A particle in a convex quadrilateral

The vertices are A(0, 0), B(7, 2), C(5, 4) and D(1, 3). Bound the lowest eigenvalue λ of the continuum −∇² with hard walls.

Bounds are rounded outwards (lower ones down, upper ones up), and mean energies are rounded up. Gaps and errors come from the printed bounds.

Each side has a linear function d that vanishes on it, and a point's distance from it is d/|∇d|.

side | function | length | value at (7/2, 5/2) | length/distance
AB | d₁ = 7y − 2x | √53 | 21/2 | 106/21
BC | d₂ = 9 − x − y | 2√2 | 3 | 4/3
CD | d₃ = x + 11 − 4y | √17 | 9/2 | 34/9
DA | d₄ = 3x − y | √10 | 8 | 5/4

The area is S = 14.5, the perimeter P = 17.394, and the last column adds up to Q = 11.409. As 11d₁ + 19d₃ + d₄ = 209, the inradius is R ≤ 209/(11√53 + 19√17 + √10) ≤ 1.294. With j = 2.4048255… the first zero of J₀, the classical inequalities for convex regions give:

name | inequality | bound
Hersch | λ ≥ (π/2R)² | 1.473
Makai | λ ≥ (πP/4S)² | 0.8876
Faber–Krahn | λ ≥ πj²/S | 1.252
Pólya–Szegő | λ ≤ j²Q/2S | 2.276
Pólya | λ ≤ (πP/2S)² | 3.551

Next, |∇ψ|² = (1/10)(∂xψ − 3∂yψ)² + (1/10)(3∂xψ + ∂yψ)². The longest chords in these directions are (19/23)×(1, −3) (between D and (42/23, 12/23)) and (9/4)×(3, 1) (between A and (27/4, 9/4)). On a chord t×v, the squared derivative along v costs at least π²/t², so λ ≥ π²(529/3610 + 8/405) ≥ 1.641.

Barta's bound is the infimum of −∇²φ/φ for a positive φ. With φ = d₁ d₂^0.4 d₃^0.8 d₄^0.4 that ratio is

0.48/d₂² + 2.72/d₃² + 2.4/d₄² + 4/(d₁d₂) + 48/(d₁d₃) + 10.4/(d₁d₄) − 1.92/(d₂d₃) + 0.64/(d₂d₄) − 4.48/(d₃d₄).

Exact Bernstein coefficients on 20 triangles show it to be at least 1.23. At (2.9, 2.3), where d = (10.3, 3.8, 4.7, 6.4), it is 1.236. This bound is below Hersch's.

Crouzeix–Raviart elements prove λ₂ ≥ 2.84, so Temple's bound is mean − variance/(2.84 − mean). The trial states are d₁d₂d₃d₄ times a polynomial. The mean energy and variance below belong to the polynomial that is best for Temple, and Rayleigh's upper bound has its own.

degree | terms | mean | variance | Temple | Rayleigh | gap/Rayleigh | time
0 | 1 | 2.227 | 4.01 | no bound | 2.227 | – | 5 ms
1 | 3 | 1.908 | 0.434 | 1.442 | 1.905 | 24% | 6 ms
2 | 6 | 1.873 | 0.148 | 1.719 | 1.872 | 8.2% | 8 ms
4 | 15 | 1.8717 | 0.1024 | 1.765 | 1.868 | 5.5% | 10 ms
6 | 28 | 1.870 | 0.0593 | 1.808 | 1.867 | 3.2% | 20 ms
8 | 45 | 1.869 | 0.0443 | 1.823 | 1.86605 | 2.3% | 30 ms

Lehmann–Goerisch with 431 quintic finite-element functions gives 1.865880 ≤ λ ≤ 1.865883. Measured from the latter, Temple's error at degree 8 is about 260 times Rayleigh's. At D, with 122.5°, ψ grows as r^1.47, but these polynomials as r².